The ground-state spin of Cr₁₀ as a polyhedron of 6 triangles, 3 quadrilaterals and 1 hexagon

All 10 sites are Cr³⁺ (s = 3/2). H = Σ J Sᵢ·Sⱼ over 18 bonds (model values, cm⁻¹):
J = 8 on the path 1–2–…–10, 1–6, 1–10, 2–4, 2–6, 2–10, 3–9, 5–7, 6–10, 8–10
Without diagonalizing, which total spin from 0 to 15 has the least energy E(S)? M is the total Sᶻ.

Bounds are rounded outwards (lower ones down, upper ones up). Differences and the percentage come from the printed bounds.

Lieb–Mattis fails on the loop 1–2–6–1, with its 3 antiferromagnetic bonds. A best collinear state turns 2, 3, 5, 6, 8 down and frustrates 1–10, 2–3, 2–6, 5–6, 9–10, for an energy −324 + 2×90 = −144 and |M| = 0.

S(A) sums the spins on the sites A, and a ⊗ b → c gives the sizes of two spins and of their sum. In a coupled state Sᵢ acts as gᵢS(A) (projection theorem), with g = 1 at first. Joining A to B adds the energy K times the product S(A)·S(B), where K = Σ J gᵢgⱼ over the bonds between them:
  Align S(1,9) to 3: g = 1/2.
  Align S(2,5) to 3: g = 1/2.
  S(1,9) with S₃, 3 ⊗ 3/2 → 3/2: product (3.75 − 12 − 3.75)/2 = −6, K = 8×(1/2) = 4, energy −24; g scales by (12 − 6)/3.75 = 8/5 and −3/5.
  S(2,5) with S₄, 3 ⊗ 3/2 → 3/2: product (3.75 − 12 − 3.75)/2 = −6, K = 2×8×(1/2) = 8, energy −48; g scales by (12 − 6)/3.75 = 8/5 and −3/5.
  S(2,4,5) with S₆, 3/2 ⊗ 3/2 → 1: product (2 − 3.75 − 3.75)/2 = −2.75, K = 2×8×(4/5) = 12.8, energy −35.2; g scales by 1/2 and 1/2.
  S(2,4,5,6) with S₈, 1 ⊗ 3/2 → 5/2: product (8.75 − 2 − 3.75)/2 = 1.5, K = 0, energy 0; g scales by (2 + 1.5)/8.75 = 2/5 and 3/5.
  S(1,3,9) with S₁₀, 3/2 ⊗ 3/2 → 1: product (2 − 3.75 − 3.75)/2 = −2.75, K = 2×8×(4/5) = 12.8, energy −35.2; g scales by 1/2 and 1/2.
  S(1,3,9,10) with S(2,4,5,6,8), 1 ⊗ 5/2 → 3/2: product (3.75 − 2 − 8.75)/2 = −3.5, K = 6.816, energy −23.856; g scales by (2 − 3.5)/3.75 = −2/5 and 7/5.
  S(1…6,8,9,10) with S₇, 3/2 ⊗ 3/2 → 0: product (0 − 3.75 − 3.75)/2 = −3.75, K = 8×(28/125) + 8×(7/25) + 8×(21/25) = 10.752, energy −40.32.
So min E ≤ −24 − 48 − 2×35.2 − 23.856 − 40.32 = −206.576, with S = 0. A matrix-product state certifies E(0) ≤ −223.21. Any sector with a lower bound above that is out.

Split H − 28M into solvable pieces, whose minima add up to a lower bound. M′ is a piece's own M:
  8 S₃·S₉ − 16M′ is least at 3/2 ⊗ 3/2 → 1: 8×(−2.75) − 16×1 = −38; likewise S₄·S₅ and S₇·S₈
  4 S(2,3,4)² − 12M′ is least at spin 1/2: 4×0.75 − 12×(1/2) = −3; likewise S(5,6,7)² and S(8,9,10)²
  4 S(1,2,6,10)² − 16M′ is least at spin 1: 4×2 − 16×1 = −8
The pieces' fields total 16 on 1; 16 + 12 = 28 on 2…10. The field missing on single spins costs at most 12×(3/2) = 18. Subtract the squares' s(s+1) terms, 195. The sum is −3×38 − 3×3 − 8 − 18 − 195 = −344, so at M = S, E(S) ≥ −344 + 28S. That reaches −223.21 at S ≈ 4.31, and excludes S ≥ 5.

A moment bound minimizes ⟨H⟩ requiring only ⟨O†O⟩ ≥ 0 for spin polynomials O of a given degree (at degree 3, scalars and vectors on connected sites), and that S² acts as S(S+1) in the moments used. Optimality adds two facts about a sector's lowest state: ⟨[H, Sᵢ·Sⱼ×Sₖ]⟩ = 0, and ⟨[O, [H, O]]⟩ ≥ 0 for O = Σ c Sᵢ·Sⱼ. Certified bounds on E(S) (costs are for S = 0), with a dash where one wasn't run:
S | multiplets | degree 1 (10 moments, <0.1 s) ≥ | degree 2 (200, 0.1 s) ≥ | + optimality (200, 0.1 s) ≥ | + degree 3 (1283, 2 s) ≥ | trial ≤
0 | 4269 | −280.01 | −231.34 | −230.43 | −226.54 | −223.21
1 | 11,925 | −282.64 | −232.17 | −230.39 | −226.33 | −222.59
2 | 17,225 | −278.65 | −227.18 | −224.93 | −220.94 | −216.13
3 | 19,425 | −269.89 | −216.39 | – | – | –
4 | 18,657 | −256.43 | −200.60 | – | – | –
The spins not listed are already excluded.

Degree 1 removes none; degree 2 removes S = 3 and 4; optimality removes none; degree 3 removes S = 2. E(0) is enclosed to 3.33 cm⁻¹ (1.5% of 223.21). The bounds don't decide between S = 0 and 1. The trial energy for S = 1 is 0.62 cm⁻¹ above that for 0, and E(1) is enclosed to 3.74.

Uncertified, symmetrized ⟨Sᵢ·Sⱼ⟩ at S = 0 in the last relaxation (trial state in brackets), for one bond of each symmetry class: −1.31 (−1.21) on 1–2, −1.34 (−1.25) on 2–3, −0.89 (−1.00) on 2–6, −1.55 (−1.57) on 3–4, −3.00 (−3.02) on 3–9.